Ising model on the centred rectangular lattice, with J₁, J₂, J₄, J₅, J₆ and h

The infinite centred rectangular lattice consists of the integer points (x, y) with x + y even, with metric R² = x² + 2y². Each site has a spin σ = ±1, and H = Σ J σᵢσⱼ − Σ h σᵢ, counting each pair once, with couplings labelled by symmetry class.

class | R² | example | pairs per site
1 | 3 | (0,0) to (1,1) | 2
2 | 4 | (0,0) to (2,0) | 1
4 | 11 | (0,0) to (3,1) | 2
5 | 12 | (0,0) to (2,2) | 2
6 | 16 | (0,0) to (4,0) | 1

Bound the ground-state energy per site, E₀, for (J₁, J₂, J₄, J₅, J₆, h) = (−6, 4, 1, 1, 4, 8), (5, 1, 1, 1, 1, 28), (4, 3, 2, 3, 1, 25), (4, 3, 3, 2, 1, 1) and (5, 2, 4, −3, 4, 39).

With spatial averages M = ⟨σ⟩ and C = ⟨σᵢσⱼ⟩, the energy per site is E = 2J₁C₁ + J₂C₂ + 2J₄C₄ + 2J₅C₅ + J₆C₆ − hM. An inequality that holds in every state of a small cluster can be averaged over all the cluster's symmetry images. That makes it a linear constraint on these moments in any configuration, periodic or not. Below, a, b, c, … are the values on a cluster's sites, in order, and brackets give the classes of their pairs. Each step adds a constraint that the last optimum violates, and minimizes E again. The steps were picked from a wider search, with the final certificate known.

For (−6, 4, 1, 1, 4, 8), E = −8M − 12C₁ + 4C₂ + 2C₄ + 2C₅ + 4C₆. Term by term, E ≥ −32 at the moments (M, C₁, C₂, C₄, C₅, C₆) = (1, 1, −1, −1, −1, −1).
On the pair a (0,0), b (4,0) [in class 6], L₁ = ⟨(1−a)(1−b)⟩ = 1 − 2M + C₆ ≥ 0. It was −2 at the last optimum; now linear programming gives E ≥ −24 at (1, 1, −1, −1, −1, 1).
On (0,0), (3,1) [in class 4], L₂ = ⟨(1−a)(1−b)⟩ = 1 − 2M + C₄ ≥ 0. It was −2, but (0, 1, −1, −1, −1, −1) still reaches −24.
On the triangle a (0,0), b (2,0), c (1,1) [ac, bc in class 1; ab in 2], ⟨(a+b−c)²⟩ = 3 − 4C₁ + 2C₂ ≥ 1, as the sum is odd, so L₃ = 1 − 2C₁ + C₂ ≥ 0. It was −2; now E ≥ −16 at (0, 1, 1, −1, −1, −1).
On (0,0), (1,1), (2,2) [ab, bc in 1; ac in 5], (a−b+c)² ≥ 1 gives L₄ = 1 − 2C₁ + C₅ ≥ 0. It was −2; now E ≥ −12 at (0, 1, 1, −1, 1, −1).
On (1,−1), (0,0), (3,1) [ab in 1; bc in 4; ac in 5], (b+c−a)² ≥ 1 gives L₅ = 1 − C₁ + C₄ − C₅ ≥ 0. It was −2, but (0, 1/3, −1/3, −1, −1/3, −1) still reaches −12.
On (−2,0), (0,0), (2,0) [ab, bc in 2; ac in 6], (a+b+c)² ≥ 1 gives L₆ = 1 + 2C₂ + C₆ ≥ 0. It was −2/3; now E ≥ −80/7 at (1/7, 3/7, −1/7, −5/7, −1/7, −5/7).
The certificate is E + 80/7 = (22/7)L₁ + (6/7)L₂ + (16/7)L₃ + (22/7)L₄ + (8/7)L₅ + (6/7)L₆, in which no term is negative. From above, a search of periodic cells suggests σ = −1 only where x ≡ 0, 1, 2 mod 7 (7-site cell). Per cell 4 of 14, 4 of 7, 12 of 14, 8 of 14 and 6 of 7 pairs are antiparallel, which matches the optimum, so E₀ = −80/7.
Relative to the ordering energy (a uniformly random configuration’s energy minus this one’s), 80/7, the gap went 180%, 110%, 110%, 40%, 5.0%, 5.0%, 0, and dropping one constraint reopens it to 40% (L₁), 5.0% (L₂), 40% (L₃), 40% (L₄), 5.0% (L₅) or 5.0% (L₆). For general couplings the multipliers are (8J₆ + 3h − 4J₁ − 4J₂ − 12J₄ − 8J₅)/14 on L₁, (2J₁ + 2J₂ + 6J₄ + 4J₅ − 4J₆ + 2h)/7 on L₂, (3J₂ + 3h − 4J₁ − 12J₄ − 8J₅ − 6J₆)/7 on L₃, (8J₄ + 10J₅ + 4J₆ − 2J₁ − 2J₂ − 2h)/7 on L₄, (8J₄ + 4J₆ − 2J₁ − 2J₂ − 4J₅ − 2h)/7 on L₅ and (4J₁ + 4J₂ + 12J₄ + 8J₅ + 6J₆ − 3h)/14 on L₆. Varying h alone, the proof holds for 5 ≤ h ≤ 12. Above 12 the structure is beaten by σ = +1 everywhere, with moments (1, 1, 1, 1, 1, 1).

For (5, 1, 1, 1, 1, 28), E = −28M + 10C₁ + C₂ + 2C₄ + 2C₅ + C₆. With L₁ to L₆, E ≥ −38 at (1, −1, −1, 1, −1, 1).
On (0,0), (1,1) [in class 1], L₇ = ⟨(1−a)(1−b)⟩ = 1 − 2M + C₁ ≥ 0. It was −2; now E ≥ −33/2 at (1/2, 0, −1/2, 0, −1, 0).
On (0,0), (2,2) [in class 5], L₈ = ⟨(1−a)(1−b)⟩ = 1 − 2M + C₅ ≥ 0. It was −1; now E ≥ −15 at (0, −1, 0, −1, −1, −1).
On the sites of L₃, (a+b+c)² ≥ 1 gives L₉ = 1 + 2C₁ + C₂ ≥ 0. It was −1; now E ≥ −44/3 at (1/3, −1/3, −1/3, −1/3, −1/3, −1/3).
On a (−2,0), b (2,0), c (1,1), d (0,2) [bc, cd in 1; ac in 4; ad, bd in 5; ab in 6], ⟨(a+b+c+d−1)²⟩ = 5 − 8M + 4C₁ + 2C₄ + 4C₅ + 2C₆ ≥ 1, so L₁₀ = 2 − 4M + 2C₁ + C₄ + 2C₅ + C₆ ≥ 0. It was −4/3; now E ≥ −29/2 at (1/2, 0, −1/2, 0, 0, 0).
On (0,0), (2,0) [in class 2], L₁₁ = ⟨(1−a)(1−b)⟩ = 1 − 2M + C₂ ≥ 0. It was −1/2; now E ≥ −14 at (1/2, 0, 0, 0, 0, 0).
On a (1,−1), b (0,0), c (2,0), d (−1,1), e (3,1) [ab, ac, bd, ce in 1; bc in 2; be, cd in 4; ad, ae in 5; de in 6], ⟨(a+b+c+d+e−2)²⟩ = 9 − 20M + 8C₁ + 2C₂ + 4C₄ + 4C₅ + 2C₆ ≥ 1, so L₁₂ = 4 − 10M + 4C₁ + C₂ + 2C₄ + 2C₅ + C₆ ≥ 0. It was −1; now E ≥ −68/5 at (3/5, 1/5, 1/5, 1/5, 1/5, 1/5).
The certificate is E + 68/5 = (3/5)L₁ + (6/5)L₂ + (42/5)L₇ + (6/5)L₈ + (3/5)L₁₁ + (2/5)L₁₂. Take σ = −1 only where x ≡ 0 mod 5 (5-site cell). Per cell 4 of 10, 2 of 5, 4 of 10, 4 of 10 and 2 of 5 pairs are antiparallel, which matches the optimum, so E₀ = −68/5.
Relative to the ordering energy, 68/5, the gap went 179%, 21%, 10%, 7.8%, 6.6%, 2.9%, 0, and dropping one constraint reopens it to 6.6% (L₁), 5.0% (L₂), 62% (L₇), 5.0% (L₈), 2.9% (L₁₁) or 2.9% (L₁₂). As C₁ = 1/5 − (1/5)L₁ − (2/5)L₂ + (1/5)L₇ − (2/5)L₈ − (1/5)L₁₁ + (1/5)L₁₂, any configuration within ε of E₀ has 1/5 − (1/3)ε ≤ C₁ ≤ 1/5 + (1/2)ε.

For (4, 3, 2, 3, 1, 25), E = −25M + 8C₁ + 3C₂ + 4C₄ + 6C₅ + C₆. With L₁ to L₁₂, E ≥ −12 at (0, 0, −1, −1, −1, 1).
On a (−1,−1), b (0,0), c (2,0), d (1,1) [ab, bd, cd in 1; bc in 2; ac in 4; ad in 5], ⟨(a+b+c+d−1)²⟩ = 5 − 8M + 6C₁ + 2C₂ + 2C₄ + 2C₅ ≥ 1, so L₁₃ = 2 − 4M + 3C₁ + C₂ + C₄ + C₅ ≥ 0. It was −1; now E ≥ −23/2 at (1/2, 0, 0, 0, 0, 1).
The certificate is E + 23/2 = (7/8)L₂ + (5/8)L₇ + (23/8)L₈ + (7/8)L₁₁ + L₁₂ + (9/8)L₁₃. Take σ = −1 only where x ≡ 0 mod 4 (4-site cell). Per cell 4 of 8, 2 of 4, 4 of 8, 4 of 8 and 0 of 4 pairs are antiparallel, which matches the optimum, so E₀ = −23/2.
Relative to the ordering energy, 23/2, the gap went 4.3%, 0, and dropping one constraint reopens it to 1.4% (L₂), 17% (L₈), 6.1% (L₁₁), 8.7% (L₁₂) or 4.3% (L₁₃). Dropping just L₇ costs nothing. The simpler choice of σ = −1 only where x ≡ 0 mod 3 (3-site cell) has moments (1/3, −1/3, −1/3, 1, −1/3, −1/3), so the certificate's nonzero term is L₂ = 4/3, and it lies (7/8)·(4/3) = 7/6 above the lower bound.

For (4, 3, 3, 2, 1, 1), E = −M + 8C₁ + 3C₂ + 6C₄ + 4C₅ + C₆. With L₁ to L₁₃, E ≥ −15 at (−1, −1, 1, −1, −1, −1).
On the sites of L₅, (a+b+c)² ≥ 1 gives L₁₄ = 1 + C₁ + C₄ + C₅ ≥ 0. It was −2; now E ≥ −9 at (0, −1/2, 0, −1, 1/2, −1).
On (−2,0), (0,0), (1,1) [bc in 1; ab in 2; ac in 4], (a+b+c)² ≥ 1 gives L₁₅ = 1 + C₁ + C₂ + C₄ ≥ 0. It was −1/2; now E ≥ −8 at (0, −1, 1, −1, 1, −1).
On (0,0), (4,0), (1,1) [ac in 1; bc in 4; ab in 6], (a+b+c)² ≥ 1 gives L₁₆ = 1 + C₁ + C₄ + C₆ ≥ 0. It was −2; now E ≥ −22/3 at (0, −1/3, −1/3, −1/3, −1/3, −1/3).
On the sites of L₁₂, ⟨(a+b+c+d+e)²⟩ = 5 + 8C₁ + 2C₂ + 4C₄ + 4C₅ + 2C₆ ≥ 1, so L₁₇ = 2 + 4C₁ + C₂ + 2C₄ + 2C₅ + C₆ ≥ 0. It was −4/3; now E ≥ −31/5 at (1/5, 1/5, −3/5, −3/5, −3/5, 1/5).
The certificate is E + 31/5 = (1/5)L₂ + (1/10)L₈ + (1/10)L₁₃ + (9/5)L₁₄ + (19/10)L₁₅ + L₁₇. Take σ = −1 only where x ≡ 0, 1 mod 5 (5-site cell). Per cell 4 of 10, 4 of 5, 8 of 10, 8 of 10 and 2 of 5 pairs are antiparallel, which matches the optimum, so E₀ = −31/5.
Relative to the ordering energy, 31/5, the gap went 142%, 45%, 29%, 18%, 0, and dropping one constraint reopens it to 15% (L₁₄), 29% (L₁₅) or 18% (L₁₇). Dropping just L₂, L₈ or L₁₃ costs nothing. For general couplings the multipliers are (6J₄ + 4J₆ + h − 2J₁ − 2J₂ − 4J₅)/5 on L₂, (8J₂ + 16J₅ + 4J₆ + h − 12J₁ − 4J₄)/10 on L₈, (8J₁ − 2J₂ − 4J₄ − 4J₅ − 6J₆ + h)/10 on L₁₃, (2J₁ − 3J₂ + 4J₄ + 4J₅ − 9J₆ − h)/5 on L₁₄, (12J₂ + 4J₄ + 4J₅ − 8J₁ − 4J₆ − h)/10 on L₁₅ and J₆ on L₁₇. Varying h alone, the proof holds for 0 ≤ h ≤ 10.

For (5, 2, 4, −3, 4, 39), E = −39M + 10C₁ + 2C₂ + 8C₄ − 6C₅ + 4C₆. With L₁ to L₁₇, E ≥ −27 at (1/3, −1/3, −1/3, −1/3, 1, −1/3).
On (−2,0), (2,0), (0,2) [ac, bc in 5; ab in 6], (a+b−c)² ≥ 1 gives L₁₈ = 1 − 2C₅ + C₆ ≥ 0. It was −4/3; now E ≥ −45/2 at (1/2, 0, 0, 0, 1/2, 0).
On a (−2,0), b (0,0), c (2,0), d (−1,1), e (1,1) [ad, bd, be, ce in 1; ab, bc, de in 2; ae, cd in 4; ac in 6], ⟨(a+b+c+d+e−2)²⟩ = 9 − 20M + 8C₁ + 6C₂ + 4C₄ + 2C₆ ≥ 1, so L₁₉ = 4 − 10M + 4C₁ + 3C₂ + 2C₄ + C₆ ≥ 0. It was −1; now E ≥ −111/5 at (3/5, 1/5, 1/5, 1/5, 3/5, 1/5).
On a (−2,0), b (0,0), c (2,0), d (−1,1), e (1,1), f (3,1), g (0,2), k (2,2), add these lines, whose means follow the arrows:
  −2(a + g) − 4(d + e + f + k) − 5(b + c) → −30M
  bd + be + ce + cf + dg + eg + ek + fk → 8C₁
  2(ab + bc) + de + ef + gk → 7C₂
  bf + cd + dk + fg → 4C₄
  bk − cg − 2ag → −2C₅
  2ac + df → 3C₆
  ck − bg → 0, in a further class 3, with R² = 8
Over 2⁸ states the least sum is −14, so L₂₀ = 14 − 30M + 8C₁ + 7C₂ + 4C₄ − 2C₅ + 3C₆ ≥ 0. It was −4/5; now E ≥ −22 at (2/3, 1/3, 1/3, 1/3, 2/3, 1/3).
The certificate is E + 22 = (1/2)L₁ + 7L₂ + 8L₇ + (1/4)L₁₁ + (11/4)L₁₈ + (1/4)L₂₀. Take σ = −1 only where 5x − y ≡ 0 mod 12 (6-site cell). Per cell 4 of 12, 2 of 6, 4 of 12, 2 of 12 and 2 of 6 pairs are antiparallel, which matches the optimum, so E₀ = −22.
Relative to the ordering energy, 22, the gap went 23%, 2.3%, 0.91%, 0, and dropping one constraint reopens it to 1.3% (L₁), 14% (L₂), 26% (L₇), 0.35% (L₁₁), 15% (L₁₈) or 0.91% (L₂₀). For general couplings the multipliers are (4J₅ + 4J₆ + h − 4J₁ − 2J₂ − 4J₄)/6 on L₁, (2J₄ + h − 4J₁ − 2J₂ − 2J₅ − 2J₆)/3 on L₂, (2h − 2J₁ − 4J₂ − 8J₄ − 4J₅ − 4J₆)/3 on L₇, (7h − 28J₁ − 2J₂ − 28J₄ − 14J₅ − 14J₆)/12 on L₁₁, (h − 4J₁ − 2J₂ − 4J₄ − 14J₅ − 2J₆)/12 on L₁₈ and (4J₁ + 2J₂ + 4J₄ + 2J₅ + 2J₆ − h)/12 on L₂₀. Varying h alone, the proof holds for 270/7 ≤ h ≤ 42. Above 42 the structure is beaten by σ = +1 everywhere, with moments (1, 1, 1, 1, 1, 1).

The searches whose results were kept took 0.6 s.